CH⁶⁺ at a bond length of 0.5, 5fπ state: a lower bound for an excited state, by cutting at its nodes

An electron moves around two fixed nuclei on the z axis: A, of charge 6, at z = −0.25, and B, of charge 1, at z = 0.25. Its distances are a from A and b from B. In atomic units, without the constant Coulomb energy between A and B,
  H = −∇²/2 + V, with V = −6/a − 1/b.
Use the prolate spheroidal coordinates λ = 2(a + b) and μ = 2(a − b), and let p = λ² − μ², so that λ ≥ 1, −1 ≤ μ ≤ 1 and V = 20μ/p − 28λ/p. The eigenfunctions with angular momentum 1 about the axis can be taken to be (x + iy) times a function of λ times a function of μ. E is the energy of the one with one node in λ and two nodes in μ, named here by its united-atom limit. Numerically, E ≈ −0.982780 (computed). The task is to prove E ≥ −0.985 without a basis set.

With the factor x + iy taken out, 0.125p(H + 0.985) acts as the sum of
  L = −(λ² − 1)∂²/∂λ² − 4λ∂/∂λ + 0.123125λ² − 3.5λ and
  M = −(1 − μ²)∂²/∂μ² + 4μ∂/∂μ + 2.5μ − 0.123125μ².
Let F be L's eigenvalue with one node, and G be M's with two nodes. If −0.985 is replaced by a higher energy, F + G falls, because p > 0, and it vanishes at E. So the claim is that F + G ≥ 0. Numerically F ≈ −9.9554 and G ≈ 9.9945, so the two lower bounds can afford to lose 0.0391 between them.

To bound an eigenvalue with n nodes, cut the range at any n points. Vanishing there is n conditions, so by the min–max principle the eigenvalue is at least the lowest of the pieces' own lowest eigenvalues, for functions that vanish at the cuts. Nothing is lost if the cuts are at the true nodes. By Barta's inequality, a piece's lowest eigenvalue is at least the infimum of w = Lφ/φ, or Mφ/φ, for any smooth φ that is positive inside it. Take φ to be exp(−S) times a factor that vanishes at the cuts, with separate coefficients in S on each piece. Each round works on one variable, and first tries moving its cuts, if any are free to move. If there are none, or that wins back too little of the loss, it adds a term instead. The terms to try are drawn at random from a short list, with some constants sized from the computed mean of λ on its outermost piece. They are judged by the total over the pieces, since moving the cuts can share out a gain. Optimized values are only computed. The losses come from the printed numbers, as does the final percentage, which is rounded up.

A hydrogen-like 5f orbital with this energy has its radial node at r ≈ 2.85. At that distance from the axis in the midplane, λ = √(1 + 16r²), so first cut at λ = 11.4.
On 1 ≤ λ ≤ 11.4, with φ = (11.4 − λ) exp(−αλ),
  w = −α²(λ² − 1) + (4α − 3.5)λ + 0.123125λ² − 2α(λ² − 1)/(11.4 − λ) + 4λ/(11.4 − λ).
The best choice is α ≈ 0.067, for which inf w ≈ −11.90.
On λ ≥ 11.4, with φ = (λ − 11.4) exp(−αλ),
  w = −α²(λ² − 1) + (4α − 3.5)λ + 0.123125λ² + 2α(λ² − 1)/(λ − 11.4) − 4λ/(λ − 11.4).
The best choice is α ≈ 0.245, for which inf w ≈ −11.84.

First cut μ at the nodes of the united atom's spherical harmonic, μ = −0.45 and 0.45. With only μ in S, some piece has no bound (computed), so include μ² too.
On −1 ≤ μ ≤ −0.45, with φ = (−0.45 − μ) exp(−αμ − βμ²),
  w = 2β(1 − μ²) + (2.5 − 4α)μ − (8β + 0.123125)μ² − 2α(1 − μ²)/(−0.45 − μ) − 4μ/(−0.45 − μ) − 4βμ(1 − μ²)/(−0.45 − μ) − (1 − μ²)(α + 2βμ)².
The best choice is α ≈ 1.23 and β ≈ 0.204, for which inf w ≈ 7.93.
On −0.45 ≤ μ ≤ 0.45, with φ = (0.45 + μ)(0.45 − μ) exp(−αμ − βμ²),
  w = 2β(1 − μ²) + (2.5 − 4α)μ − (8β + 0.123125)μ² − (10μ² − 2)/((0.45 + μ)(0.45 − μ)) − 4αμ(1 − μ²)/((0.45 + μ)(0.45 − μ)) − 8βμ²(1 − μ²)/((0.45 + μ)(0.45 − μ)) − (1 − μ²)(α + 2βμ)².
The best choice is α ≈ 0.071 and β ≈ −0.099, for which inf w ≈ 9.64.
On 0.45 ≤ μ ≤ 1, with φ = (μ − 0.45) exp(−αμ − βμ²),
  w = 2β(1 − μ²) + (2.5 − 4α)μ − (8β + 0.123125)μ² + 2α(1 − μ²)/(μ − 0.45) + 4μ/(μ − 0.45) + 4βμ(1 − μ²)/(μ − 0.45) − (1 − μ²)(α + 2βμ)².
The best choice is α ≈ −1.30 and β ≈ 0.365, for which inf w ≈ 11.93.

Round 1. The bounds lose 1.9 on F and 2.1 on G, so work on G. The lowest piece is −1 ≤ μ ≤ −0.45. A piece's level rises as it shrinks, so adjust the cuts numerically, towards equal bounds. Rounded, the new cuts are at μ = −0.5246 and 0.3594, and inf w on the pieces is 9.955, 9.955 and 9.956.

Round 2. The bounds lose 1.9 on F and 0.040 on G, so work on F. An attempt to move the cut gains little. The piece whose bound is furthest below its own computed level is λ ≥ 11.4, where the best S is about 0.245λ, for which w is 15.7, −9.7, −11.7, 4.2 and 107.4 at λ = 12, 15, 20, 33 and 60. Try another term in S:
  term | inf w on each piece
  ln(λ) | −10.001, −9.865
  λ² | −10.857, −11.840
  1/(20 + λ) | −10.565, −10.158
  ln(20 + λ) | −10.669, −10.897
On the unbounded piece, λ² or λ³ would send w to −∞, so neither is ever used there, and the last entry in such a row is just the old bound.
Keep ln(λ), which has the highest total, so that S = αλ + β ln(λ).

Round 3. The bounds lose 0.046 on F and 0.040 on G, so work on F. The lowest piece is 1 ≤ λ ≤ 11.4. A piece's level rises as it shrinks, so adjust the cut numerically, towards equal bounds. Rounded, the new cut is at λ = 11.3583, and inf w on the pieces is −9.9608 and −9.9606.

Round 4. The bounds lose 0.0054 on F and 0.040 on G, so work on G. An attempt to move the cuts gains little. The piece whose bound is furthest below its own computed level is 0.3594 ≤ μ ≤ 1, where the best S is about −0.8657μ + 0.266μ², for which w is 16.570, 10.171, 9.957, 10.000 and 9.987 at μ = 0.39, 0.53, 0.68, 0.82 and 0.95. Try another term in S:
  term | inf w on each piece
  1/(2 + μ) | 9.991, 9.955, 10.016
  ln(1 + μ²) | 9.998, 9.955, 10.017
  μ⁶ | 9.990, 9.956, 10.002
Keep ln(1 + μ²), which has the highest total, so that S = αμ + βμ² + γ ln(1 + μ²).

Round 5. The bounds lose 0.0054 on F and 0.040 on G, so work on G. The lowest piece is −0.5246 ≤ μ ≤ 0.3594. A piece's level rises as it shrinks, so adjust the cuts numerically, towards equal bounds. Rounded, the new cuts are at μ = −0.52446 and 0.35815, and inf w on the pieces is 9.9935, 9.9937 and 9.9936.

The bounds are now about −9.9608 and 9.9935, whose sum is safely positive. So it is enough to prove F ≥ −9.98 and G ≥ 9.98. On each piece, try subsets of the terms, and keep the fewest that leave room for rounding. Round their coefficients one at a time, optimizing the rest again. With these rounded coefficients, each piece's inequality is one for a polynomial on an interval, and is proved by Bernstein subdivision:
  1 ≤ λ ≤ 11.3583: φ = (11.3583 − λ) exp(−S) with S = 0.348λ − 1.94 ln(λ) gives w ≥ −9.98
  λ ≥ 11.3583: φ = (λ − 11.3583) exp(−S) with S = 0.3501λ − 1.96 ln(λ) gives w ≥ −9.98
  −1 ≤ μ ≤ −0.52446: φ = (−0.52446 − μ) exp(−S) with S = 2.37μ + 0.26μ² + 0.8 ln(1 + μ²) gives w ≥ 9.98
  −0.52446 ≤ μ ≤ 0.35815: φ = (0.52446 + μ)(0.35815 − μ) exp(−S) with S = 0.312μ − 0.002μ² gives w ≥ 9.98
  0.35815 ≤ μ ≤ 1: φ = (μ − 0.35815) exp(−S) with S = −1.27μ + 0.21μ² + 0.5 ln(1 + μ²) gives w ≥ 9.98
Hence F + G ≥ 0, and E ≥ −0.985, which is within 0.23% of the computed E.